Raising a lower bound for paired electrons, a few operators at a time: 8 electrons in 7 orbitals of [CH₃CH₂···H···H]⁻ with H1 1.49 Å from C2 and 0.89 Å from H9

The reacting complex [CH₃CH₂···H···H]⁻, with H1 1.49 Å from C2 and 0.89 Å from H9, in a straight line. Bond lengths in Å: C2–H4, C2–H5 1.09. We keep 8 electrons in 7 localized RHF/6-31G* orbitals, and freeze the other 12. Filled in the mean field: 1 = σ(C2–H4), 2 = σ(C2–H5), 3 = σ(H1–H9), 4 = σ(H1–C2). Empty: 5 = σ*(C2–H4), 6 = σ*(C2–H5), 7 = σ*(C2–H1–H9).

We keep only the states in which every orbital is empty or holds a pair (seniority zero), so that each orbital is a pseudospin. Let b_p remove the pair from orbital p, and n_p = b_p†b_p. Operators on different orbitals commute, b_p b_p = 0 and b_p b_p† = 1 − n_p. Then H = Σ ε_p n_p + Σ_(p<q) [V_pq n_p n_q + K_pq (b_p†b_q + b_q†b_p)], where ε is the energy of a pair, V the repulsion of two pairs and K the exchange integral. It is defined by these rounded values, in millihartree, and any others are zero.
ε1 = −5405, ε2 = −5405, ε3 = −3865, ε4 = −5345, ε5 = −3894, ε6 = −3894, ε7 = −3397
V12 = 1521, V13 = 824, V14 = 1600, V15 = 2203, V16 = 1619, V17 = 1190, V23 = 824, V24 = 1600, V25 = 1619, V26 = 2203, V27 = 1190, V34 = 1247, V35 = 845, V36 = 845, V37 = 1852, V45 = 1706, V46 = 1706, V47 = 1687, V56 = 1736, V57 = 1255, V67 = 1255
K12 = 14, K13 = 1, K14 = 23, K15 = 152, K16 = 20, K17 = 8, K23 = 1, K24 = 23, K25 = 20, K26 = 152, K27 = 8, K34 = 19, K35 = 1, K36 = 1, K37 = 121, K45 = 27, K46 = 27, K47 = 97, K56 = 25, K57 = 10, K67 = 10

E₀ is the lowest energy of this H for 4 pairs. Leaving out states can only raise the energy, so a lower bound for this H is not one for the whole active space. ⟨H⟩ is linear in the moments, the expectation values of normal-ordered products. As H is real, we can take the state to be real, so that a product and its adjoint have the same moment. Minimizing ⟨H⟩ over all values of the moments that meet a chosen set of necessary conditions is a semidefinite program, and gives a lower bound (the moment or sum-of-squares hierarchy, or bootstrap).

The conditions that we impose are:
- Products of occupations have the moments of some probability distribution over determinants with 4 pairs. Any other moment has the box bounds ±0.5.
- The square O†O has ⟨O†O⟩ ≥ 0 for every real combination O of the operators in a chosen basis, so that their moment matrix ⟨A†B⟩ is positive semidefinite. The basis can hold products of b, b† and n on up to two orbitals. The matrix has a block for each change in the number of pairs: b (with nb), b† (with nb†), b†b (with 1, n and nn), bb and b†b†. A moment enters the program when it first appears in H or in a condition, so a larger basis can bring new unknowns. So we test a candidate on the known part of its matrix, leaving out the operators whose products with it are new moments.

This H is small enough to diagonalize, so we do that first. To make a trial state, we take the main kets of the exact lowest state, and optimize and round their amplitudes. This trial state, which we don't normalize, gives an upper bound. Its kets list the orbitals that hold a pair.
ψ = 500|1 2 3 4⟩ − 43|2 3 4 5⟩ − 43|1 3 4 6⟩ − 36|1 2 4 7⟩ − 27|1 2 3 7⟩ − 7|1 2 3 5⟩ − 7|1 2 3 6⟩ + 4|3 4 5 6⟩ − 3|1 3 4 5⟩ − 3|2 3 4 6⟩ + 3|2 4 5 7⟩ + 3|1 4 6 7⟩ + 2|2 3 5 7⟩ + 2|1 3 6 7⟩
Its energy is U ≈ −12445.383, and its correlation energy, counted from its first ket, is 41. The orbitals hold 1.99, 1.99, 1.99, 1.99, 0.02, 0.02 and 0.02 electrons, each rounded separately. By the gap we mean U minus the lower bound, and by a gain or loss a rise or fall of the lower bound. We also use E₀ to judge our progress and decide when to stop.

We start with an empty basis. The bound is then −13164.

At each step we look for single operators or small groups that would rule out the current minimizer, and shortlist them, mainly by cheap estimates that use ψ. We try each candidate by solving again, and keep the one that raises the bound most per operator. Those that we show or work through are picked afterwards: the winner, and a sample that favours large gains and violations. Choices are made before rounding, and ties or very near ties are broken arbitrarily. Gains, losses and computed bounds follow from the rounded gaps, so a very small gain or loss shows as zero. Moments, matrix entries, weights and other diagnostics are each rounded from unrounded values, so they can disagree in the last digits, or show as zero when small. Numbers are computed in floating point unless they are called proved. Proved bounds are rounded outwards, and the windows between them come from the printed numbers, as do percentages. By the minimizer we mean the optimal moments, taken near their analytic centre if they aren't unique.

The dual solution is a certificate: it writes ⟨H⟩ as the bound plus nonnegative terms, such as weighted squares. A term's slack is its value in ψ, so the slacks add up to the gap and show where the bound, or ψ, falls short. In a tight certificate, an operator's square can therefore have a large weight only if the operator nearly annihilates ψ. A certificate's split into squares isn't unique, so squares that we quote in different places can come from different splits. In tables, O combines the new operators, and perhaps some already in the basis, so that its square has a negative average at the minimizer.

Step 1. The gap is 719. We try 13 candidates, and show 9.
Terms with most slack, taking at most one from each block: 304(0.5 + ⟨b1†b5⟩) has 126; 304(0.5 + ⟨b2†b6⟩) has 126.
The off-diagonal moments that lower the minimizer's energy most, relative to ψ, are ⟨b1†b5⟩ = −0.5 (−0.09 in ψ; coefficient 304 in ⟨H⟩, counting every term with this moment), ⟨b2†b6⟩ = −0.5 (−0.09 in ψ; coefficient 304 in ⟨H⟩), ⟨b3†b7⟩ = −0.5 (−0.07 in ψ; coefficient 242 in ⟨H⟩) and ⟨b4†b7⟩ = −0.5 (−0.05 in ψ; coefficient 194 in ⟨H⟩).
add | O | ⟨O†O⟩ | in ψ | gain
n1, b1†b5 | b1†b5 + 0.4 n1 | −0.24 | 0.10 | 139
b1, b5, b6 | b5 + b6 + 0.6 b1 | −1.8 | 0.27 | 183
b1†, b2†, b3† | b1† + b2† + b3† | −3.0 | 0.02 | 16
b1†, b2†, b4† | b1† + b2† + b4† | −3.0 | 0.03 | 60
b1†, b3†, b4† | b1† + b3† + b4† | −3.0 | 0.03 | 43
b1†, b4†, b5† | b1† + b4† + 0.6 b5† | −1.8 | 0.25 | 189
b3†, b4†, b7† | b3† + b4† + 0.6 b7† | −1.8 | 0.22 | 223
b5†, n5b1† | n5b1† + 0.4 b5† | −0.24 | 0.10 | 139
n1b5†, n5b1† | n5b1† + 0.4 n1b5† | −0.24 | 0.10 | 139
We keep b3†, b4† and b7†. To see why b3† and b7† go together, note that b3†|1 2 4 7⟩ = b7†|1 2 3 4⟩. These kets have amplitudes −36 and 500 in ψ, so they cancel in b3† + 0.072 b7†. Its square averages to 0.000003 in ψ, against 0.0051 for b3† alone. The new certificate has b7† in the square of b3† + 0.8 b4† + 0.12 b7†, with weight 1015, and its cross terms with b7† supply all of the coefficient 242 of ⟨b3†b7⟩ in ⟨H⟩.

Step 2. The gap is 496. We try 25 candidates, and show 10.
Terms with most slack: 304(0.5 + ⟨b1†b5⟩) has 126; 304(0.5 + ⟨b2†b6⟩) has 126.
(a) The minimizer has ⟨b1†b4⟩ = −0.5 (0.00 in ψ; coefficient 46 in ⟨H⟩), ⟨n1⟩ = 1 and ⟨n4⟩ = 1.00. For O = b1† + b4†,
⟨O†O⟩ = [1 − ⟨n1⟩] + [1 − ⟨n4⟩] + 2⟨b1†b4⟩ = 0.00 + 0.00 − 1.00 = −1.00, against 0.01 in ψ.
Adding b1† would constrain ⟨b1†b4⟩, ⟨b1†b7⟩ and ⟨b1†b3⟩, whose box-bound terms have slack 23 + 8 + 1 = 32. It gains 32.
(b) The minimizer has ⟨b1†b4⟩ = −0.5 (0.00 in ψ; coefficient 46 in ⟨H⟩) and ⟨b2†b4⟩ = −0.5 (0.00 in ψ; coefficient 46 in ⟨H⟩). For A = b1†, B = b2†, C = b4† and D = b6†,
⟨A†A⟩ = 1 − ⟨n1⟩ = 0
⟨A†B⟩ = ⟨b1†b2⟩ = −0.5, ⟨B†B⟩ = 1 − ⟨n2⟩ = 0
⟨A†C⟩ = ⟨b1†b4⟩ = −0.5, ⟨B†C⟩ = ⟨b2†b4⟩ = −0.5, ⟨C†C⟩ = 1 − ⟨n4⟩ = 0.00
⟨A†D⟩ = ⟨b1†b6⟩ = −0.5, ⟨B†D⟩ = ⟨b2†b6⟩ = −0.5, ⟨C†D⟩ = ⟨b4†b6⟩ = −0.5, ⟨D†D⟩ = 1 − ⟨n6⟩ = 1.00
So O = A + B + C + 0.6D has ⟨O†O⟩ = −4.4, against 0.26 in ψ.
Adding b1†, b2† and b6† would constrain ⟨b2†b6⟩, ⟨b4†b6⟩, ⟨b1†b4⟩, ⟨b2†b4⟩ and 8 more, whose box-bound terms have slack 126 + 26 + 23 + 23 + 63 = 261. They gain 266, and separately they gain 32, 32 and 29.
(c) The minimizer has ⟨b2†b4⟩ = −0.5 (0.00 in ψ; coefficient 46 in ⟨H⟩) and ⟨n2⟩ = 1. For O = b2† + b4†,
⟨O†O⟩ = [1 − ⟨n2⟩] + [1 − ⟨n4⟩] + 2⟨b2†b4⟩ = 0.00 + 0.00 − 1.00 = −1.00, against 0.01 in ψ.
Adding b2† would constrain ⟨b2†b4⟩, ⟨b2†b7⟩ and ⟨b2†b3⟩, whose box-bound terms have slack 23 + 8 + 1 = 32. It gains 32.
Gains from other candidates: n1 and b1†b5 → 139; n2 and b2†b6 → 139; b1, b5 and b6 → 165; b2, b5 and b6 → 165; n4b1† → 23; n7b2† → 8; n4b6† → 25.
We keep b1†, b2† and b6†. Note that b2†|1 3 4 6⟩ = b6†|1 2 3 4⟩. These kets have amplitudes −43 and 500 in ψ, so they cancel in b2† + 0.086 b6†. Its square averages to 0.000038 in ψ, against 0.0074 for b2† alone. The new certificate has b6† in the square of b2† + 0.18 b4† + 0.13 b1† + 0.09 b6† + …, with weight 1677, and its cross terms with b6† supply all of the coefficient 304 of ⟨b2†b6⟩ in ⟨H⟩.

Step 3. The gap is 229.6. We try 22 candidates, and show 8.
Off the diagonal, the energy is lowered most by ⟨b1†b5⟩ = −0.5 (−0.09 in ψ; coefficient 304 in ⟨H⟩), ⟨b4†b5⟩ = −0.5 (−0.01 in ψ; coefficient 54 in ⟨H⟩) and ⟨b5†b6⟩ = −0.5 (0.00 in ψ; coefficient 50 in ⟨H⟩).
The minimizer has ⟨b5†b6⟩ = −0.5 (0.00 in ψ; coefficient 50 in ⟨H⟩), ⟨b5†b7⟩ = −0.5 (0.00 in ψ; coefficient 20 in ⟨H⟩), ⟨b6†b7⟩ = −0.5 (0.00 in ψ; coefficient 20 in ⟨H⟩), ⟨n5⟩ = 0.00, ⟨n6⟩ = 0.01 and ⟨n7⟩ = 0.01. For O = b5 + b6 + b7,
⟨O†O⟩ = ⟨n5⟩ + ⟨n6⟩ + ⟨n7⟩ + 2⟨b5†b6⟩ + 2⟨b5†b7⟩ + 2⟨b6†b7⟩ = 0.00 + 0.01 + 0.01 − 1.00 − 1.00 − 1.00 = −2.98, against 0.03 in ψ.
Adding b5, b6 and b7 would constrain ⟨b5†b6⟩, ⟨b5†b7⟩ and ⟨b6†b7⟩, whose box-bound terms have slack 25 + 10 + 8 = 43. They gain 42.4.
Other candidates:
add | O | ⟨O†O⟩ | in ψ | gain
1, b1†b5 | b1†b5 + 0.4 | −0.24 | 0.10 | 135.9
n1, b1†b5 | b1†b5 + 0.4 n1 | −0.24 | 0.10 | 136.0
b1, b5 | b5 + 0.4 b1 | −0.24 | 0.10 | 118.2
b1, b5, b6 | b5 + 0.9 b6 + 0.3 b1 | −1.1 | 0.05 | 143.4
b5† | b1† + b4† + 0.7 b5† | −0.91 | 0.36 | 192.4
n1b5† | b1† + 0.4 n1b5† | −0.24 | 0.10 | 136.7
n2b5† | b2† + 0.4 n2b5† | −0.23 | 0.16 | 18.0
We keep b5†. Note that b1†|2 3 4 5⟩ = b5†|1 2 3 4⟩. These kets have amplitudes −43 and 500 in ψ, so they cancel in b1† + 0.086 b5†. Its square averages to 0.000038 in ψ, against 0.0074 for b1† alone. The new certificate has b5† in the square of b1† + 0.18 b4† + 0.14 b5† + 0.13 b2† + …, with weight 1075, and its cross terms with b5† supply all of the coefficient 304 of ⟨b1†b5⟩ in ⟨H⟩.

Step 4. The gap is 37.2. We try 19 candidates, and show 7.
Terms with most slack: the square of b5† + b6† + 0.96 b7† + 0.62 b1† + … with weight 8.9 has 23; 27(0.5 + ⟨b5†b6⟩) has 14.
Off the diagonal, the energy is lowered most by ⟨b5†b6⟩ = −0.5 (0.00 in ψ; coefficient 50 in ⟨H⟩), ⟨b5†b7⟩ = −0.50 (0.00 in ψ; coefficient 20 in ⟨H⟩) and ⟨b6†b7⟩ = −0.50 (0.00 in ψ; coefficient 20 in ⟨H⟩).
The minimizer has ⟨b5†b7⟩ = −0.50 (0.00 in ψ; coefficient 20 in ⟨H⟩), ⟨n7⟩ = 0.01 and ⟨n5n7⟩ = 0.00. For O = n7b5† + 0.4 b7†,
⟨O†O⟩ = [⟨n7⟩ − ⟨n5n7⟩] + 0.16[1 − ⟨n7⟩] + 0.8⟨b5†b7⟩ = 0.01 + 0.16 − 0.40 = −0.23, against 0.17 in ψ.
Adding n7b5† would bring in 5 new moments. It gains 6.4.
Other candidates:
add | O | ⟨O†O⟩ | in ψ | gain
b6†b5, n6 | b6†b5 + n6 | −1.0 | 0.02 | 20.8
b5, b6 | b5 + b6 | −1.0 | 0.02 | 20.8
n5b6† | n5b6† + 0.4 b5† | −0.23 | 0.17 | 16.9
n5b6†, n6b5† | n5b6† + n6b5† | −1.0 | 0.02 | 20.8
n6b5† | n6b5† + 0.4 b6† | −0.23 | 0.17 | 16.9
n5b7† | n5b7† + 0.4 b5† | −0.23 | 0.17 | 6.2
We keep n5b6†. The new certificate has n5b6† in the square of n5b6† + 0.11 b5†, with weight 196, and its cross terms with n5b6† supply 42 of the coefficient 50 of ⟨b5†b6⟩ in ⟨H⟩.

Step 5. The gap is 20.31. We try 21 candidates, and show 7.
(a) The minimizer has ⟨b6†b7⟩ = −0.5 (0.00 in ψ; coefficient 20 in ⟨H⟩), ⟨n6⟩ = 0.01 and ⟨n6n7⟩ = 0. For O = n6b7† + 0.4 b6†,
⟨O†O⟩ = [⟨n6⟩ − ⟨n6n7⟩] + 0.16[1 − ⟨n6⟩] + 0.8⟨b6†b7⟩ = 0.01 + 0.16 − 0.40 = −0.23, against 0.17 in ψ.
Adding n6b7† would bring in 5 new moments, and constrain ⟨b6†b7⟩, whose box-bound term has slack 7.5. It gains 6.86.
(b) The minimizer has ⟨b5†b7⟩ = −0.5 (0.00 in ψ; coefficient 20 in ⟨H⟩), ⟨n5⟩ = 0.01, ⟨n7⟩ = 0.01, ⟨n5n6⟩ = 0, ⟨n5n7⟩ = 0.00, ⟨b5†b6⟩ = −0.11 and ⟨n5b6†b7⟩ = 0.05. For O = b5†b7 + 0.8 b5†b6 + 0.7 n5,
⟨O†O⟩ = [⟨n7⟩ − ⟨n5n7⟩] + 0.64[⟨n6⟩ − ⟨n5n6⟩] + 0.49⟨n5⟩ + 1.6[⟨b6†b7⟩ − ⟨n5b6†b7⟩] + 1.4⟨b5†b7⟩ + 1.12⟨b5†b6⟩ = 0.01 + 0.01 + 0.00 − 0.88 − 0.70 − 0.12 = −1.68, against 0.02 in ψ.
Adding n5, b5†b6 and b5†b7 would constrain ⟨b6†b7⟩ and ⟨b5†b7⟩, whose box-bound terms have slack 7.5 + 7.5 = 15.0. They gain 17.65.
Gains from other candidates: b5†b6 and b5†b7 → 8.06; b5, b6 and b7 → 19.30; n5b7† → 5.90; n7b5† → 6.64; n6b7† and n7b6† → 8.00.
We keep n6b7†. The new certificate has n6b7† in the square of n6b7† − 0.13 n5b6† + 0.09 b6†, with weight 83, and its cross terms with n6b7† supply 15 of the coefficient 20 of ⟨b6†b7⟩ in ⟨H⟩.

Step 6. The gap is 13.45. We try 23 candidates.
Off the diagonal, the energy is lowered most by ⟨b5†b7⟩ = −0.5 (0.00 in ψ; coefficient 20 in ⟨H⟩), ⟨b5†b6⟩ = −0.09 (0.00 in ψ; coefficient 50 in ⟨H⟩), ⟨b6†b7⟩ = −0.09 (0.00 in ψ; coefficient 20 in ⟨H⟩) and ⟨b1†b5⟩ = −0.091 (−0.085 in ψ; coefficient 304 in ⟨H⟩).
As a check, we then solve for each operator not yet in block b†, with these gains: n1b2† → 0.00; n2b1† → 0.00; n1b3† → 0.00; n3b1† → 0.00; n1b4† → 0.00; n4b1† → 0.00; n1b5† → 0.00; n5b1† → 0.06; n1b6† → 1.43; n6b1† → 1.28; n1b7† → 0.00; n7b1† → 0.09; n2b3† → 0.00; n3b2† → 0.00; n2b4† → 0.00; n4b2† → 0.00; n2b5† → 0.00; n5b2† → 0.00; n2b6† → 0.00; n6b2† → 0.00; n2b7† → 0.95; n7b2† → 0.77; n3b4† → 0.09; n4b3† → 0.08; n3b5† → 0.00; n5b3† → 0.07; n3b6† → 0.00; n6b3† → 0.01; n3b7† → 0.00; n7b3† → 0.00; n4b5† → 0.00; n5b4† → 0.01; n4b6† → 0.05; n6b4† → 0.03; n4b7† → 0.00; n7b4† → 0.00; n6b5† → 3.26; n5b7† → 6.36; n7b5† → 5.89; n7b6† → 1.14.
The best of these is also the best of our candidates. We keep n5b7†.

Step 7. The gap is 7.09. We try 23 candidates, and show 8.
Terms with most slack: the square of n5b6† + 0.62 b1† + 0.33 n5b7† + 0.3 b2† + … with weight 156 has 4.4.
(a) The minimizer has ⟨b5†b6⟩ = −0.11 (0.00 in ψ; coefficient 50 in ⟨H⟩), ⟨n5⟩ = 0.01 and ⟨n6⟩ = 0.01. For O = b5 + b6,
⟨O†O⟩ = ⟨n5⟩ + ⟨n6⟩ + 2⟨b5†b6⟩ = 0.01 + 0.01 − 0.22 = −0.20, against 0.018 in ψ.
Adding b5 and b6 gains 3.18.
(b) The minimizer has ⟨n3⟩ = 0.9948, ⟨n3n4⟩ = 0.9948 and ⟨b3†b4⟩ = 0.0045. For O = n3b4† − 0.6 b3†,
⟨O†O⟩ = [⟨n3⟩ − ⟨n3n4⟩] + 0.36[1 − ⟨n3⟩] − 1.2⟨b3†b4⟩ = 0.0000 + 0.0019 − 0.0054 = −0.0035, against 0.00050 in ψ.
Adding n3b4† would bring in 8 new moments. It gains 0.02.
(c) The minimizer has ⟨n5n6⟩ = 0. For O = n5b6† + n6b5†,
⟨O†O⟩ = [⟨n5⟩ − ⟨n5n6⟩] + [⟨n6⟩ − ⟨n5n6⟩] + 2⟨b5†b6⟩ = 0.01 + 0.01 − 0.22 = −0.20, against 0.017 in ψ.
Adding n6b5† would bring in 4 new moments. It gains 3.18.
Gains from other candidates: n5 and b5†b6 → 3.18; n6b1† → 1.44; n7b1† → 0.26; n7b5† → 0.46; n7b6† → 0.77.
We keep n6b5†. The new certificate has n6b5† in the square of n6b5† + 0.94 n5b6† + 0.44 n6b7† + 0.04 b6† + …, with weight 21, and its cross terms with n6b5† supply 41 of the coefficient 50 of ⟨b5†b6⟩ in ⟨H⟩.

Step 8. The gap is 3.91. We try 23 candidates, and show 9.
Terms with most slack: the square of n5b7† − n6b7† + 0.1 b5† − 0.1 b6† + … with weight 64 has 2.3.
Off the diagonal, the energy is lowered most by ⟨b5†b7⟩ = −0.10 (0.00 in ψ; coefficient 20 in ⟨H⟩), ⟨b6†b7⟩ = −0.10 (0.00 in ψ; coefficient 20 in ⟨H⟩), ⟨b1†b5⟩ = −0.090 (−0.085 in ψ; coefficient 304 in ⟨H⟩) and ⟨b2†b6⟩ = −0.090 (−0.085 in ψ; coefficient 304 in ⟨H⟩).
add | O | ⟨O†O⟩ | in ψ | gain
n5, b5†b7 | n5 + b5†b7 | −0.18 | 0.017 | 1.28
b6†b5, n6, b6†b7 | b6†b7 + 0.7 b6†b5 + 0.7 n6 | −0.27 | 0.019 | 2.81
b6†b5, b6†b7 | b6†b5 + b6†b7 | −0.18 | 0.017 | 1.29
n6, b6†b7 | n6 + b6†b7 | −0.18 | 0.017 | 1.28
b6, b7 | b6 + b7 | −0.18 | 0.017 | 1.28
n7b2† | n7b2† − 0.6 n6b7† | −0.0072 | 0.0028 | 0.84
n7b4† | n7b4† + 0.06 b7† | −0.0032 | 0.00004 | 0.18
n7b5† | n5b7† + n7b5† | −0.18 | 0.017 | 1.29
n7b6† | n6b7† + n7b6† | −0.18 | 0.017 | 1.29
We keep n7b5†. The new certificate has n7b5† in the square of n7b5† + 0.82 n5b7† − 0.66 n6b7† − 0.07 b6† + …, with weight 9.3, and its cross terms with n7b5† supply 15 of the coefficient 20 of ⟨b5†b7⟩ in ⟨H⟩.

Step 9. The gap is 2.622. We try 23 candidates.
Terms with most slack: the square of n6b7† + 0.83 b2† + 0.79 b1† + 0.46 b4† + … with weight 65 has 1.5; 138⟨n1n2n3n7⟩ has 0.39.
Off the diagonal, the energy is lowered most by ⟨b6†b7⟩ = −0.11 (0.00 in ψ; coefficient 20 in ⟨H⟩), ⟨b2†b6⟩ = −0.089 (−0.085 in ψ; coefficient 304 in ⟨H⟩), ⟨b4†b7⟩ = −0.058 (−0.053 in ψ; coefficient 194 in ⟨H⟩) and ⟨b1†b5⟩ = −0.0873 (−0.0853 in ψ; coefficient 304 in ⟨H⟩).
As a check, we then solve for each operator not yet in block b†, with these gains: n1b2† → 0.000; n2b1† → 0.000; n1b3† → 0.000; n3b1† → 0.000; n1b4† → 0.000; n4b1† → 0.000; n1b5† → 0.000; n5b1† → 0.048; n1b6† → 0.125; n6b1† → 0.011; n1b7† → 0.055; n7b1† → 0.009; n2b3† → 0.000; n3b2† → 0.000; n2b4† → 0.000; n4b2† → 0.000; n2b5† → 0.043; n5b2† → 0.012; n2b6† → 0.000; n6b2† → 0.062; n2b7† → 0.654; n7b2† → 0.860; n3b4† → 0.000; n4b3† → 0.000; n3b5† → 0.059; n5b3† → 0.001; n3b6† → 0.000; n6b3† → 0.002; n3b7† → 0.000; n7b3† → 0.000; n4b5† → 0.000; n5b4† → 0.010; n4b6† → 0.000; n6b4† → 0.198; n4b7† → 0.022; n7b4† → 0.165; n7b6† → 1.513.
The best of these is also the best of our candidates. We keep n7b6†.

Step 10. The gap is 1.109. We try 22 candidates, and show 11.
(a) The minimizer has ⟨n7⟩ = 0.0054 (0.0080 in ψ). For A = n7b4†, B = n5b4†, C = n6b4† and D = b7†,
⟨A†A⟩ = ⟨n7⟩ − ⟨n4n7⟩ = 0.0022
⟨A†B⟩ = ⟨n5n7⟩ − ⟨n4n5n7⟩ = 0.0011, ⟨B†B⟩ = ⟨n5⟩ − ⟨n4n5⟩ = 0.002
⟨A†C⟩ = ⟨n6n7⟩ − ⟨n4n6n7⟩ = 0.0011, ⟨B†C⟩ = ⟨n5n6⟩ − ⟨n4n5n6⟩ = 0, ⟨C†C⟩ = ⟨n6⟩ − ⟨n4n6⟩ = 0.002
⟨A†D⟩ = ⟨b4†b7⟩ = −0.057, ⟨B†D⟩ = ⟨n5b4†b7⟩ = 0.000, ⟨C†D⟩ = ⟨n6b4†b7⟩ = 0.000, ⟨D†D⟩ = 1 − ⟨n7⟩ = 0.99
So O = A − 0.3B − 0.3C + 0.06D has ⟨O†O⟩ = −0.0020, against 0.00008 in ψ.
Adding n5b4†, n6b4† and n7b4† would bring in 12 new moments. They gain 0.230, and separately they gain 0.008, 0.008 and 0.001.
(b) The minimizer has ⟨b5†b6⟩ = −0.010 (0.001 in ψ; coefficient 50 in ⟨H⟩). For A = n6, B = b6†b5 and C = b6†b2,
⟨A†A⟩ = ⟨n6⟩ = 0.010
⟨A†B⟩ = ⟨b5†b6⟩ = −0.0096, ⟨B†B⟩ = ⟨n5⟩ − ⟨n5n6⟩ = 0.010
⟨A†C⟩ = ⟨b2†b6⟩ = −0.087, ⟨B†C⟩ = ⟨b2†b5⟩ − ⟨n6b2†b5⟩ = −0.010, ⟨C†C⟩ = ⟨n2⟩ − ⟨n2n6⟩ = 0.99
So O = A + 0.7B + 0.1C has ⟨O†O⟩ = −0.0074, against 0.0050 in ψ.
Adding b6†b2, b6†b5 and n6 gains 0.184.
Gains from other candidates: b5†b1, n5 and b5†b6 → 0.184; b1, b5 and b6 → 0.182; b2, b5 and b6 → 0.182; n6b1† → 0.007; n5b3† → 0.004; n5b4† → 0.008; n6b4† → 0.008; n7b4† → 0.001; b1†b5† and b5†b6† → 0.048.
We keep n5b4†, n6b4† and n7b4†.

Step 11. The gap is 0.879. We try 19 candidates, and show 9.
Terms with most slack: the square of b4† − 0.55 n5b4† − 0.55 n6b4† + 0.23 n7b4† + … with weight 400 has 0.45.
add | O | ⟨O†O⟩ | in ψ | gain
b1†b7, n1n5 | b1†b7 − 0.8 n1n5 | −0.00095 | 0.00028 | 0.053
b5†b1, n5, b5†b6 | n5 + 0.7 b5†b6 + 0.1 b5†b1 | −0.0083 | 0.0050 | 0.303
n5, b5†b6, b5†b7 | n5 + b5†b6 + b5†b7 | −0.024 | 0.028 | 0.161
b6†b2, b6†b5, n6 | n6 + 0.7 b6†b5 + 0.1 b6†b2 | −0.0083 | 0.0050 | 0.303
b1, b5, b6 | b5 + 0.7 b6 + 0.1 b1 | −0.0082 | 0.0050 | 0.302
b2, b5, b6 | b6 + 0.7 b5 + 0.1 b2 | −0.0082 | 0.0050 | 0.302
n6b1† | n6b1† − 0.1 n5b6† + 0.01 b6† | −0.00016 | 0.00015 | 0.011
n5b2† | n5b2† + 0.1 n5b6† + 0.01 b5† | −0.00016 | 0.000022 | 0.011
b2b6, b4b6, b6b7 | b2b6 − b6b7 − 0.2 b4b6 | −0.0014 | 0.00008 | 0.090
We keep b5†b1, n5 and b5†b6. Note that n5|2 3 4 5⟩ = b5†b1|1 2 3 4⟩. These kets have amplitudes −43 and 500 in ψ, so they cancel in n5 + 0.086 b5†b1. Its square averages to 0.00023 in ψ, against 0.0076 for n5 alone. The new certificate has b5†b1 in the square of n5 + 0.22 b5†b6 + 0.09 b5†b1, with weight 97.

Step 12. The gap is 0.576. We try 25 candidates, and show 7.
Slack in each block or other part of the certificate, leaving out any that rounds to zero: determinants 0.05, b†b 0.09, b† 0.44.
Terms with most slack: the square of n7b4† + 0.65 b2† + 0.6 b1† − 0.32 n5b4† + … with weight 488 has 0.17; the square of n5 + 0.22 b5†b6 + 0.09 b5†b1 with weight 97 has 0.09.
(a) The minimizer has ⟨n6b2†b7⟩ = 0.00067 (−0.0001 in ψ; coefficient 0 in ⟨H⟩), ⟨n2n6⟩ = 0.0002, ⟨n4n6⟩ = 0.008, ⟨n6n7⟩ = 0, ⟨n6b2†b4⟩ = 0.0012 and ⟨n6b4†b7⟩ = −0.0003. For O = b2b6 − b6b7 − 0.2 b4b6,
⟨O†O⟩ = ⟨n2n6⟩ + ⟨n6n7⟩ + 0.04⟨n4n6⟩ − 2⟨n6b2†b7⟩ − 0.4⟨n6b2†b4⟩ + 0.4⟨n6b4†b7⟩ = 0.00020 + 0.00000 + 0.00032 − 0.00134 − 0.00048 − 0.00012 = −0.00142, against 0.00008 in ψ.
Adding b2b6, b4b6 and b6b7 gains 0.090.
(b) The minimizer has ⟨n1n6⟩ = 0.0079 (0.0075 in ψ). For A = n6b1†, B = n6b5† and C = b6†,
⟨A†A⟩ = ⟨n6⟩ − ⟨n1n6⟩ = 0
⟨A†B⟩ = ⟨n6b1†b5⟩ = −0.0007, ⟨B†B⟩ = ⟨n6⟩ − ⟨n5n6⟩ = 0.008
⟨A†C⟩ = ⟨b1†b6⟩ = −0.010, ⟨B†C⟩ = ⟨b5†b6⟩ = 0.00, ⟨C†C⟩ = 1 − ⟨n6⟩ = 0.99
So O = A + 0.1B + 0.01C has ⟨O†O⟩ = −0.00016, against 0.000022 in ψ.
Adding n6b1† would bring in 6 new moments. It gains 0.003.
Gains from other candidates: b5†b7 → 0.151; b6†b2, n6 and b6†b7 → 0.102; b2, b6 and b7 → 0.101; n6b2 and n6b7 → 0.048; n5b2† → 0.004.
We keep b5†b7. The new certificate has b5†b7 in the square of n5 + 0.3 b5†b6 + 0.11 b5†b7 + 0.09 b5†b1, with weight 71, and its cross terms with b5†b7 supply 15 of the coefficient 20 of ⟨b5†b7⟩ in ⟨H⟩.

Step 13. The gap is 0.425. We try 26 candidates, and show 8.
Terms with most slack: the square of b2† + 0.81 b1† + 0.55 b4† − 0.39 n6b4† + … with weight 504 has 0.14; the square of n5 + 0.3 b5†b6 + 0.11 b5†b7 + 0.09 b5†b1 with weight 71 has 0.12.
add | O | ⟨O†O⟩ | in ψ | gain
b5†b2 | b5†b6 + 0.6 b5†b7 + 0.1 b5†b2 | −0.0047 | 0.0042 | 0.032
b5†b3 | b5†b7 + 0.7 b5†b6 + 0.07 b5†b3 | −0.0023 | 0.0076 | 0.004
b5†b4 | b5†b7 + 0.8 b5†b6 + 0.07 b5†b4 | −0.0016 | 0.010 | 0.049
b6†b2, n6, b6†b7 | n6 + 0.6 b6†b7 + 0.1 b6†b2 | −0.0063 | 0.0042 | 0.069
b7†b3, b7†b6, n7 | n7 + 0.7 b7†b6 + 0.07 b7†b3 | −0.0041 | 0.0076 | 0.032
n5b1† | b1† − n5b1† + 0.01 b6† | −0.000094 | 0.000017 | 0.051
n6b2† | b2† − n6b2† + 0.01 b5† | −0.00011 | 0.000017 | 0.051
b2b6, b4b6, b6b7 | b2b6 − b6b7 − 0.2 b4b6 | −0.0014 | 0.00008 | 0.061
We keep n5b1†.

Step 14. The gap is 0.374. We try 25 candidates, and show 11.
(a) The minimizer has ⟨b6†b7⟩ = −0.008 (0.001 in ψ; coefficient 20 in ⟨H⟩). For A = b5†b6, B = b5†b7 and C = b5†b2,
⟨A†A⟩ = ⟨n6⟩ − ⟨n5n6⟩ = 0.0079
⟨A†B⟩ = ⟨b6†b7⟩ − ⟨n5b6†b7⟩ = −0.0069, ⟨B†B⟩ = ⟨n7⟩ − ⟨n5n7⟩ = 0.008
⟨A†C⟩ = ⟨b2†b6⟩ − ⟨n5b2†b6⟩ = −0.086, ⟨B†C⟩ = ⟨b2†b7⟩ − ⟨n5b2†b7⟩ = −0.003, ⟨C†C⟩ = ⟨n2⟩ − ⟨n2n5⟩ = 0.98
So O = A + 0.6B + 0.1C has ⟨O†O⟩ = −0.0053, against 0.0042 in ψ.
Adding b5†b2 gains 0.118.
(b) The minimizer has ⟨n6b2†b7⟩ = 0.00065 (−0.0001 in ψ; coefficient 0 in ⟨H⟩), ⟨n2n6⟩ = 0.0003, ⟨n4n6⟩ = 0.008, ⟨n6n7⟩ = 0, ⟨n6b2†b4⟩ = 0.0012 and ⟨n6b4†b7⟩ = −0.0003. For O = b6b7 − 0.9 b2b6 + 0.2 b4b6,
⟨O†O⟩ = ⟨n6n7⟩ + 0.81⟨n2n6⟩ + 0.04⟨n4n6⟩ − 1.8⟨n6b2†b7⟩ + 0.4⟨n6b4†b7⟩ − 0.36⟨n6b2†b4⟩ = 0.00000 + 0.00024 + 0.00032 − 0.00117 − 0.00012 − 0.00043 = −0.00116, against 0.00007 in ψ.
Adding b2b6, b4b6 and b6b7 gains 0.058.
Gains from other candidates: b5†b3 → 0.008; b5†b4 → 0.057; b6†b3, n6 and b6†b7 → 0.037; b7†b2, b7†b6 and n7 → 0.078; b7†b3, b7†b6 and n7 → 0.035; b2, b6 and b7 → 0.069; n6b1† → 0.004; n7b1† → 0.003; n5b2† → 0.003.
We keep b5†b2. Note that b5†b6|1 3 4 6⟩ = b5†b2|1 2 3 4⟩. These kets have amplitudes −43 and 500 in ψ, so they cancel in b5†b6 + 0.086 b5†b2. Its square averages to 0.00023 in ψ, against 0.0075 for b5†b6 alone. The new certificate has b5†b2 in the square of n5 + 0.75 b5†b6 + 0.26 b5†b7 + 0.08 b5†b2 + …, with weight 29.

With 22 operators added, the bound is −12445.639 and the gap is 0.256. We stop here to keep the program small.

Gains from completing one block: b†b → 0.195; b → 0.194; b† → 0.118; bb → 0.107; b†b† → 0.043.
Putting every allowed operator into the basis would leave a gap of 0.061.

The sum-of-squares certificate for the conditions that we chose, rounded to rational numbers and verified in exact arithmetic, proves E₀ ≥ −12445.640. These are some of its main squares:
weight | operator | slack
4045 | n5b1† − 0.57 b1† + 0.04 b5† + … | 0.015
2744 | n7b4† − 0.43 b4† − 0.07 n5b4† − 0.07 n6b4† + … | 0.015
2142 | n6b4† − 0.48 b4† − 0.07 n5b4† + 0.06 n6b7† + … | 0.008
1731 | b2† + 0.09 b6† + … | 0.052
1650 | b3† + 0.07 b7† + … | 0.006
1381 | n5b4† − 0.52 b4† + 0.06 n5b7† − 0.03 b7† + … | 0.006

With the trial state, we have proved −12445.640 ≤ E₀ ≤ −12445.383, a window of 0.257, or 0.63% of ψ's correlation energy. Our earlier diagonalization gave E₀ ≈ −12445.445, so the lower bound is off by 0.195 and the upper by 0.062.